Bounds without integrals for a quadratic-plus-quartic potential on the line

(a) A particle on the line has H = −d²/dx² + V with V = x⁴/4 + x²/4 (ħ²/2m = 1). E₀ is its lowest energy. Enclose E₀ between the extremes of local energies.
(b) As in (a), with V = x⁴/2 + x²/4.
(c) As in (a), with V = 9x⁴ + x²/4.

Bounds are rounded outwards (lower ones down, upper ones up). Gaps and percentages come from the rounded numbers as printed.

(a) The ground state has no node, so work among even states. By symmetry all formulas are written for x > 0.

The positive function φ = exp(−∫W dx) has the local energy U = Hφ/φ = V + W′ − W², and W(0) = 0 keeps it free of a kink. Barta's inequality gives E₀ ≥ inf U. If φ has finite energy, its energy is an average of U, so E₀ ≤ sup U too.

With W = ax, U = x⁴/4 + (1/4 − a²)x² + a, and inf U is largest near a = 0.761. For W = 2x/3,
  W′ = 2/3 and W² = 4x²/9
  U = x⁴/4 − 7x²/36 + 2/3
  U − 5/8 = x⁴/4 − 7x²/36 + 1/24 = (1/4)(x² − 7/18)² + 5/1296 ≥ 0
so E₀ ≥ 5/8 = 0.625.

With W = bx² + ax, U = (1/4 − b²)x⁴ − 2abx³ + (1/4 − a²)x² + 2bx + a, and inf U is largest near a = 0.743 and b = 0.147. For W = x²/8 + 3x/4,
  W′ = x/4 + 3/4 and W² = x⁴/64 + 3x³/16 + 9x²/16
  U = 15x⁴/64 − 3x³/16 − 5x²/16 + x/4 + 3/4
  U − 47/64 = 15x⁴/64 − 3x³/16 − 5x²/16 + x/4 + 1/64 = (x − 1)²(15x²/64 + 9x/32 + 1/64) ≥ 0
so E₀ ≥ 47/64 > 0.734.

The same form can make sup U small instead. For W = x²/2 + x/2,
  W′ = x + 1/2 and W² = x⁴/4 + x³/2 + x²/4
  U = −x³/2 + x + 1/2
  17/16 − U = x³/2 − x + 9/16 = (1/2)x(x − 1)² + (x − 3/4)² ≥ 0
so E₀ ≤ 17/16 < 1.063. Here φ = e^(−x³/6 − x²/4) decays.

So 0.734 ≤ E₀ ≤ 1.063, a gap of 41% of the zero-point energy. Numerically (uncertified) E₀ ≈ 0.8038. On the same scale the lower bounds 0.625 and 0.734 miss it by 22% and 8.7%, and the upper by 32%.

(b) With W = ax, U = x⁴/2 + (1/4 − a²)x² + a, and inf U is largest near a = 0.898. For W = x,
  W′ = 1 and W² = x²
  U = x⁴/2 − 3x²/4 + 1
  U − 23/32 = x⁴/2 − 3x²/4 + 9/32 = (1/2)(x² − 3/4)² ≥ 0
so E₀ ≥ 23/32 > 0.718.

With W = bx² + ax, U = (1/2 − b²)x⁴ − 2abx³ + (1/4 − a²)x² + 2bx + a, and inf U is largest near a = 0.870 and b = 0.222. For W = 7x²/32 + 7x/8,
  W′ = 7x/16 + 7/8 and W² = 49x⁴/1024 + 49x³/128 + 49x²/64
  U = 463x⁴/1024 − 49x³/128 − 33x²/64 + 7x/16 + 7/8
  U − 435/512 = (x − 1)²(463x²/1024 + 267x/512 + 9/1024) + (17/256)(x − 1/2)² ≥ 0
so E₀ ≥ 435/512 > 0.849.

The same form can make sup U small instead. For W = 3x²/4 + 3x/4,
  W′ = 3x/2 + 3/4 and W² = 9x⁴/16 + 9x³/8 + 9x²/16
  U = −x⁴/16 − 9x³/8 − 5x²/16 + 3x/2 + 3/4
  33/25 − U = x⁴/16 + 9x³/8 + 5x²/16 − 3x/2 + 57/100 = (x − 3/5)²(x²/16 + 10x/9 + 19/12) + 4x³/45 + x²/25 ≥ 0
so E₀ ≤ 33/25 = 1.32. Here φ = e^(−x³/4 − 3x²/8) decays.

So 0.849 ≤ E₀ ≤ 1.320, a gap of 49% of the zero-point energy. Numerically (uncertified) E₀ ≈ 0.9516. On the same scale the lower bounds 0.718 and 0.849 miss it by 25% and 11%, and the upper by 39%.

(c) With W = ax, U = 9x⁴ + (1/4 − a²)x² + a, and inf U is largest near a = 2.12. For W = 2x,
  W′ = 2 and W² = 4x²
  U = 9x⁴ − 15x²/4 + 2
  U − 8/5 = 9x⁴ − 15x²/4 + 2/5 = 9(x² − 5/24)² + 3/320 ≥ 0
so E₀ ≥ 8/5 = 1.6.

With W = bx² + ax, U = (9 − b²)x⁴ − 2abx³ + (1/4 − a²)x² + 2bx + a, and inf U is largest near a = 2.01 and b = 1.04. For W = x² + 2x,
  W′ = 2x + 2 and W² = x⁴ + 4x³ + 4x²
  U = 8x⁴ − 4x³ − 15x²/4 + 2x + 2
  U − 2 = 8x⁴ − 4x³ − 15x²/4 + 2x = x(x − 3/5)²(8x + 50/9) + 2x³/45 + 11x²/300 ≥ 0
so E₀ ≥ 2.

The same form can make sup U small instead. For W = 3x² + x,
  W′ = 6x + 1 and W² = 9x⁴ + 6x³ + x²
  U = −6x³ − 3x²/4 + 6x + 1
  37/12 − U = 6x³ + 3x²/4 − 6x + 25/12 = 6x(x − 1/2)² + (27/4)(x − 5/9)² ≥ 0
so E₀ ≤ 37/12 < 3.09. Here φ = e^(−x³ − x²/2) decays.

So 2.00 ≤ E₀ ≤ 3.09, a gap of 48% of the zero-point energy. Numerically (uncertified) E₀ ≈ 2.249. On the same scale the lower bounds 1.60 and 2.00 miss it by 29% and 11%, and the upper by 37%.